A one-dimensional mixture of three Bose gases and two Fermi gases with contact repulsion

Spinless particles fill an infinite line, with ħ = 1, total density 1 and pair potentials λc δ(x − x′). We bound the ground-state energy per particle, E, at λ = 0.02, 0.1, 1 and 10.

Species | Density | Mass | c with A | c with B | c with C | c with D | c with E
A (boson) | 0.2 | 1 | 2 | 1 | 2 | 1 | 1
B (boson) | 0.1 | 4 | 1 | 4 | 1 | 3 | 1
C (boson) | 0.3 | 0.5 | 2 | 1 | 4 | 3 | 2
D (fermion) | 0.1 | 0.5 | 1 | 3 | 3 | – | 1
E (fermion) | 0.3 | 1.25 | 1 | 1 | 2 | 1 | –

Bounds on E and e(γ) are rounded outwards (lower ones down, upper ones up). Gaps come from the printed numbers.

A Lieb–Liniger gas of density n, inverse mass μ and coupling g has the energy density μn³e(γ)/2, with γ = g/(μn). Here e rises from γ at weak coupling to π²/3, and is enclosed from its integral equation, at the unrounded γ. The lowest state of any symmetry is bosonic, so this is a lower bound for any set of species that share μ and g. Split H into such pieces, where the μ's of those that hold a species add to at most its 1/mass, and the g's of those that hold a pair to at most its λc. The pieces' energies add to a lower bound. Like fermions never meet, so their coupling counts as ∞.

λ | Piece | n | μ | g | γ | e(γ) ≥ | Energy
0.02 | ABCDE | 1 | 0.03 | 0.02 | 0.667 | 0.4640 | 0.00696
0.02 | AC | 0.5 | 0.97 | 0.02 | 0.0412 | 0.03779 | 0.00229
0.02 | BD | 0.2 | 0.081 | 0.04 | 2.47 | 1.202 | 0.00039
0.02 | CD | 0.4 | 0.11 | 0.02 | 0.455 | 0.3377 | 0.00119
0.02 | CE | 0.6 | 0.014 | 0.02 | 2.38 | 1.175 | 0.00178
0.02 | B | 0.1 | 0.139 | 0.02 | 1.44 | 0.8370 | 0.00006
0.02 | D | 0.1 | 1.779 | ∞ | ∞ | 3.289 | 0.00293
0.02 | E | 0.3 | 0.756 | ∞ | ∞ | 3.289 | 0.03357
So E ≥ 0.0491. Unused coupling: CD 0.02.
0.1 | ABCE | 0.9 | 0.12 | 0.1 | 0.926 | 0.6023 | 0.02634
0.1 | ACD | 0.6 | 0.88 | 0.1 | 0.189 | 0.1567 | 0.01489
0.1 | CDE | 0.7 | 0.093 | 0.1 | 1.54 | 0.8768 | 0.01398
0.1 | BD | 0.2 | 0.13 | 0.3 | 11.5 | 2.408 | 0.00125
0.1 | CD | 0.4 | 0.56 | 0.1 | 0.446 | 0.3326 | 0.00596
0.1 | D | 0.1 | 0.337 | ∞ | ∞ | 3.289 | 0.00055
0.1 | E | 0.3 | 0.587 | ∞ | ∞ | 3.289 | 0.02606
So E ≥ 0.0890.
1 | ABCE | 0.9 | 0.25 | 0.79 | 3.51 | 1.4779 | 0.1347
1 | ACD | 0.6 | 0.65 | 1 | 2.56 | 1.2307 | 0.0864
1 | ACE | 0.8 | 0.0989 | 0.21 | 2.65 | 1.2570 | 0.0318
1 | CDE | 0.7 | 0.4511 | 1 | 3.17 | 1.3949 | 0.1079
1 | CD | 0.4 | 0.549 | 1 | 4.55 | 1.6914 | 0.0297
1 | D | 0.1 | 0.3499 | ∞ | ∞ | 3.2898 | 0.0006
So E ≥ 0.391. Unused coupling: AB 0.21, BB 3.21, BC 0.21, BD 3, BE 0.21.
10 | ABCDE | 1 | 0.25 | 3.6 | 14.4 | 2.548 | 0.319
10 | ACDE | 0.9 | 0.55 | 6.39 | 12.9 | 2.481 | 0.497
10 | AC | 0.5 | 0.2 | 10 | 100 | 3.162 | 0.040
10 | CD | 0.4 | 1 | 20.01 | 50.0 | 3.042 | 0.097
10 | D | 0.1 | 0.2 | ∞ | ∞ | 3.289 | 0.0003
So E ≥ 0.95. Unused coupling: AA 0.01, AB 6.4, AC 0.01, AD 0.01, AE 0.01, BB 36.4, BC 6.4, BD 26.4, BE 6.4, CE 10.01, DE 0.01.

From above, a group of species shares one Lieb–Liniger wavefunction, with μ averaged over its particles and g over its pairs. Groups that overlap are independent, and add the mean field λc n n′ for each two of their species. Separate domains divide the line; n is then the density inside one, and its energy is weighted by its share.

λ | Group | Domain (share) | n | μ | g | γ | e(γ) ≤ | Energy
0.02 | AC | 1 (1) | 0.5 | 1.6 | 0.0544 | 0.0680 | 0.06078 | 0.00608
0.02 | B | 1 (1) | 0.1 | 0.25 | 0.08 | 3.20 | 1.404 | 0.00018
0.02 | D | 1 (1) | 0.1 | 2 | ∞ | ∞ | 3.290 | 0.00329
0.02 | E | 1 (1) | 0.3 | 0.8 | ∞ | ∞ | 3.290 | 0.03553
Mean field adds 0.00980, so E ≤ 0.0549.
0.1 | AC | 1 (1) | 0.5 | 1.6 | 0.272 | 0.340 | 0.2634 | 0.02634
0.1 | B | 1 (1) | 0.1 | 0.25 | 0.4 | 16.0 | 2.609 | 0.00033
0.1 | D | 1 (1) | 0.1 | 2 | ∞ | ∞ | 3.290 | 0.00329
0.1 | E | 1 (1) | 0.3 | 0.8 | ∞ | ∞ | 3.290 | 0.03553
Mean field adds 0.04900, so E ≤ 0.1145.
1 | A | 1 (0.57) | 20/57 | 1 | 2 | 5.70 | 1.877 | 0.0231
1 | D | 1 (0.57) | 10/57 | 2 | ∞ | ∞ | 3.290 | 0.0101
1 | E | 1 (0.57) | 10/19 | 0.8 | ∞ | ∞ | 3.290 | 0.1094
1 | B | 2 (0.43) | 10/43 | 0.25 | 4 | 68.8 | 3.107 | 0.0021
1 | C | 2 (0.43) | 30/43 | 2 | 4 | 2.87 | 1.317 | 0.1923
Mean field adds 0.2627, so E ≤ 0.600.
10 | A | 1 (0.18) | 10/9 | 1 | 20 | 18.0 | 2.672 | 0.330
10 | B | 2 (0.06) | 5/3 | 0.25 | 40 | 96.0 | 3.158 | 0.110
10 | C | 3 (0.35) | 6/7 | 2 | 40 | 23.3 | 2.795 | 0.616
10 | D | 4 (0.13) | 10/13 | 2 | ∞ | ∞ | 3.290 | 0.195
10 | E | 5 (0.28) | 15/14 | 0.8 | ∞ | ∞ | 3.290 | 0.453
So E ≤ 1.71.

Method | λ = 0.02 | λ = 0.1 | λ = 1 | λ = 10
E ≥, pieces of one species (0.04 s per λ) | 0.0427 | 0.0542 | 0.102 | 0.13
E ≥, pieces of up to two species (0.2 s) | 0.0462 | 0.0721 | 0.249 | 0.46
E ≥, pieces of up to three species (0.4 s) | 0.0485 | 0.0855 | 0.370 | 0.76
E ≥, pieces of up to four species (0.5 s) | 0.0490 | 0.0890 | 0.391 | 0.91
E ≥, pieces of up to five species (0.4 s) | 0.0491 | 0.0890 | 0.391 | 0.95
E ≤, all independent | 0.0550 | 0.1153 | 0.713 | 6.24
E ≤, one group | 2.0809 | 2.0809 | 2.081 | 2.09
E ≤, all apart | 0.2232 | 0.3848 | 0.993 | 1.71
E ≤, best grouping | 0.0549 | 0.1145 | 0.600 | 1.71
best gap/upper bound | 11% | 22% | 35% | 44%